The transverse-field Ising model on a ring of 7 with second-neighbour bonds, at Γ = 0.5

With Pauli matrices on 7 sites, H = C − Γ Σ Xᵢ and C = Σ J ZᵢZⱼ over 14 bonds:
J = −1 on 1–2, 1–3, 1–6, 1–7, 2–3, 2–4, 2–7, 3–4, 3–5, 4–5, 4–6, 5–6, 5–7, 6–7
Bound the lowest energy E₀.

Bounds are rounded outwards (lower ones down, upper ones up), and the values g(b) are rounded down before they are summed. Errors come from the printed bounds.

C is least, −14, in 2 configurations, such as all up. So −14 − 7×0.5 = −17.5 ≤ E₀ ≤ −14. Give each site half of its bonds' energy, of size at most ½Σ|J|. Xᵢ anticommutes with that, so E₀ ≥ −7×√(0.5² + 2²) ≥ −14.431.

No off-diagonal element is positive, so E₀ ≥ min Hψ/ψ over configurations, for any ψ > 0 (Barta). Take ψ = r^(C/2) with r = 0.52. If flipping site i raises C by 2bᵢ, then Hψ/ψ = Σ g(bᵢ) with g(b) = −b/2 − 0.5×0.52ᵇ, which is at least −2.037 at b = 4, −1.136 at 2, −0.5 at 0, −0.85 at −2, −4.839 at −4. The worst configuration at each value of C:
C | configurations | down spins of the worst | Hψ/ψ
−14 | 2 | {} | 7g(4) ≥ −14.259
−6 | 14 | {1} | 2g(4) + 4g(2) + g(−4) ≥ −13.457
−2 | 42 | {1,2} | g(4) + 2g(2) + 2g(0) + 2g(−2) ≥ −7.009
2 | 56 | {1,4} | 2g(2) + 3g(0) + 2g(−4) ≥ −13.45
6 | 14 | {1,2,5} | 2g(0) + 4g(−2) + g(−4) ≥ −9.239
So Barta's bound is E₀ ≥ −14.259.

The eigenvector certifies −14.21906 ≤ E₀ ≤ −14.21905. It has mean X ≈ 0.13, and weight ≈ 0.97 on the 2 minima of C. Optimized Barta and Rayleigh bounds, with sizes counted after symmetry, and errors from that upper end relative to the 0.21905 that it gains below −14:
  log ψ ∝ C (1 parameter): −14.242 (10%) and −14.194 (11%)
  a weight per bond (2 parameters): −14.240 (9.6%) and −14.196 (11%)
  + ZᵢZⱼ at distance 2 (3 parameters): −14.2261 (3.2%) and −14.2102 (4.0%)
  + any function of each bᵢ (5 parameters): −14.21921 (0.073%) and −14.21889 (0.073%)
Minimizing ⟨H⟩ subject only to ⟨O†O⟩ ≥ 0 needs no enumeration. It gives −14.260 (19%; 10 moments) with O spanned by 1 and single Paulis, −14.260 (19%; 20 moments) with bond ZZ too and −14.21950 (0.21%; 98 moments, 0.2 s) with all bond strings.

The two simple lower bounds at other fields, each retuned:
Γ | anticommutation ≥ | r | Barta ≥ | E₀ ≤
0.25 | −14.11 | 0.43 | −14.06 | −14.05
1 | −15.66 | 0.623 | −15.06 | −14.88
3 | −25.24 | 0.828 | −23.89 | −22.85
10 | −71.39 | 0.9489 | −70.76 | −70.38